21 spin-polarized electrons on Haldane's sphere at 2l = 32 with gate-screened repulsion in the n = 1 level

N = 21 spin-polarized electrons share the 33 orbitals of one Landau level on a sphere, a finite shell with l = 16. That is the value 2l = (5/3) N − 3 of the Read–Rezayi ν = 3/5 state. With n_m the number of pairs of angular momentum 2l − m (m odd), and Haldane's pseudopotentials V_m as coefficients,
H = 0.1481 n₁ + 0.0942 n₃ + 0.0399 n₅ + 0.0235 n₇ + 0.0161 n₉ + 0.0122 n₁₁ + 0.0098 n₁₃ + 0.0083 n₁₅ + 0.0072 n₁₇ + 0.0064 n₁₉ + 0.0059 n₂₁ + 0.0054 n₂₃ + 0.0051 n₂₅ + 0.0049 n₂₇ + 0.0048 n₂₉ + 0.0047 n₃₁.
These are the rounded values for 1/r − 1/√(r² + 4) (in units of e²/εℓ) in the n = 1 Landau level, with r the chord in magnetic lengths ℓ and radius √15. There is no neutralizing background. Bound the ground-state energy E.

Bounds are rounded outwards (lower ones down, upper ones up), and the certificate's constant down. Gaps come from the printed numbers.

The 16 numbers n_m ≥ 0 sum to 210. Spread evenly over the pair states they give 8.371, the mean energy of all 3.5×10⁸ states. The occupations 111000001111111111100000011111110 of the L_z orbitals give E ≤ 7.859. An unrestricted determinant (0.9 s) gives E ≤ 7.815. Gaps to the best upper bound are given as shares of the 0.556 gained below that mean.

Minimizing ⟨H⟩ over mean n_m, under conditions that every state obeys, bounds E from below. The rank-k density multipole has the square G_k = 21 + 2 Σ R_k(m) n_m ≥ 0, where the 6j symbol in R_k(m) = 33(−1)^m{16 16 32−m; 16 16 k} makes it a polynomial in x = (32 − m)(33 − m)/544 − 1: R₁ = x, R₂ = (1632 x² + 3 x − 544)/1085. The twelve holes form h_m = n_m − (3/11) w_m ≥ 0 pairs in a channel of w_m states, so n₁ ≥ 189/11, n₃ ≥ 177/11, n₅ ≥ 15 and so on.
With G₁ alone, the minimum 3.060 has n₉ ≈ 127.87 and n₁₁ ≈ 82.13, where R₁ ≈ 0.015, −0.151 and G₁ = 0. Dually, with rounded multipliers, every V_m ≥ 0.0157 + 0.0236 R₁, and Σ R_k n_m ≥ −10.5, so E ≥ 210·0.0157 − 10.5·0.0236 ≥ 3.049.
With G₁ and G₂ alone, the minimum 4.807 has n₅ ≈ 51.30, n₇ ≈ 107.14 and n₃₁ ≈ 51.56, where R₂ ≈ −0.272, −0.444, 0.989 and G₁ = G₂ = 0. Dually, again with rounded multipliers, every V_m ≥ 0.0272 + 0.0552 R₁ + 0.0328 R₂, so E ≥ 210·0.0272 − 10.5·0.0880 ≥ 4.788.
With G₁, …, G₃ alone, the minimum 6.706 has n₁ ≈ 14.29, n₅ ≈ 98.77, n₁₇ ≈ 35.08 and n₁₉ ≈ 61.86, where R₃ ≈ 0.174, −0.441, 0.405, 0.265 and G₁ = G₂ = G₃ = 0.
With G₁, …, G₄ alone, the minimum 7.105 has n₁ ≈ 20.68, n₅ ≈ 80.59, n₁₅ ≈ 83.31, n₁₇ ≈ 6.47 and n₃₁ ≈ 18.94, where R₄ ≈ −0.136, −0.109, −0.178, −0.369, 0.963 and G₁ = G₂ = G₃ = G₄ = 0.
Each row gives the bound, and the multipole that its minimum violates most, both from unrounded n_m.
conditions | E ≥ | gap | worst multipole | time
G_k, k ≤ 1 | 3.060 | 855% | G₂ = −184 | <1 ms
G_k, k ≤ 2 | 4.807 | 541% | G₃ = −185 | <1 ms
G_k, k ≤ 3 | 6.706 | 199% | G₄ = −84 | 1 ms
G_k, k ≤ 4 | 7.105 | 128% | G₁₇ = −52 | 2 ms
G_k, k ≤ 5 | 7.131 | 123% | G₈ = −94 | 2 ms
G_k, k ≤ 6 | 7.131 | 123% | G₈ = −94 | 3 ms
G_k, k ≤ 8 | 7.165 | 117% | G₉ = −86 | 4 ms
G_k, k ≤ 10 | 7.341 | 85% | G₁₆ = −25 | 5 ms
G_k, k ≤ 12 | 7.348 | 84% | G₂₁ = −41 | 8 ms
G_k, k ≤ 16 | 7.374 | 79% | G₁₇ = −8.5 | 10 ms
G_k, k ≤ 20 | 7.380 | 78% | G₂₂ = −1.3 | 30 ms
G_k, k ≤ 28 | 7.383 | 78% | G₃₀ = −0.075 | 50 ms
G_k, k ≤ 32 | 7.383 | 78% | all ≥ 0 | 50 ms
all G_k, holes | 7.477 | 61% | all ≥ 0 | 70 ms
Onsager's choice, subtracting the potential's own multipole expansion, gives 6.049 (gap 318%).

A rounded certificate for the full linear program subtracts
0.04033 G₁ + 0.0328 G₂ + 0.0169 G₃ + 0.00475 G₄ + 0.00079 G₇ + 0.00091 G₈ + 0.00028 G₉ + 0.00064 G₁₅ + 0.0011 G₁₆ + 0.00105 G₁₇ + 0.00054 G₁₈ + 0.01421 h₃ + 0.00001 h₉ + 0.00009 h₂₃ + 0.00038 h₂₅
from H, leaving the constant −1.871090 and pair energies ≥ 0.044509. So E ≥ 210·0.044509 − 1.871090 ≥ 7.475. The best trial state's excess of 0.340 over that sits, by unrounded values, in h₃ (30%), G₂ (21%), G₃ (18%), G₁ (9%) and G₄ (9%), with the other 13% in smaller terms. The unrounded certificate, which isn't printed, proves the stronger 7.477.

For cubic O, O†O + OO† has no three-body part, so it constrains the n_m too. Its positivity for O = a†a†a† (T1: 43 blocks up to 6×6, 0.1 s) gives 7.479 (gap 60%). Adding O = a†a†a (T2: 47 blocks up to 16×16, 0.3 s) gives 7.622 (gap 35%). In all, 7.622 ≤ E ≤ 7.815, with the lower bound from the run with T2, whose own certificate isn't printed.

The mean n_m for m ≤ 19 at each optimum, and the structure factor from all the unrounded n_m (uncertified):
m | x | spread evenly | linear program | + T1, T2 | best trial
1 | 0.82 | 25.06 | 19.69 | 20.73 | 20.53
3 | 0.60 | 23.47 | 16.09 | 18.72 | 23.15
5 | 0.39 | 21.88 | 39.25 | 29.45 | 24.63
7 | 0.19 | 20.28 | 20.69 | 22.91 | 21.86
9 | 0.01 | 18.69 | 12.82 | 19.01 | 18.71
11 | −0.15 | 17.10 | 13.03 | 15.24 | 16.38
13 | −0.30 | 15.51 | 15.77 | 12.96 | 14.70
15 | −0.44 | 13.92 | 14.10 | 12.81 | 13.69
17 | −0.56 | 12.33 | 13.75 | 13.11 | 12.84
19 | −0.67 | 10.74 | 17.08 | 12.43 | 11.59
G_k/21 for k = 1, …, 12, linear program: 0, 0, 0, 0, 1.25, 1.49, 0, 0, 0, 0.52, 1.28, 0.71.
+ T1, T2: 0.00, 0.03, 0.08, 0.27, 1.31, 0.50, 0.31, 0.27, 0.32, 0.51, 0.67, 0.72.
Best trial: 0.04, 0.10, 0.18, 0.30, 0.82, 0.56, 0.51, 0.47, 0.48, 0.47, 0.48, 0.45.

Adding ⟨H⟩ ≤ 7.815 and extremizing each quantity proves that every ground state has 17.18 ≤ ⟨n₁⟩ ≤ 24.76, 16.09 ≤ ⟨n₃⟩ ≤ 30.47, 0.89 ≤ ⟨G₅⟩ ≤ 30.41 and G₁ ≤ 4.75. As L(L + 1) = 272 G₁, its angular momentum is L ≤ 35, out of a possible 126.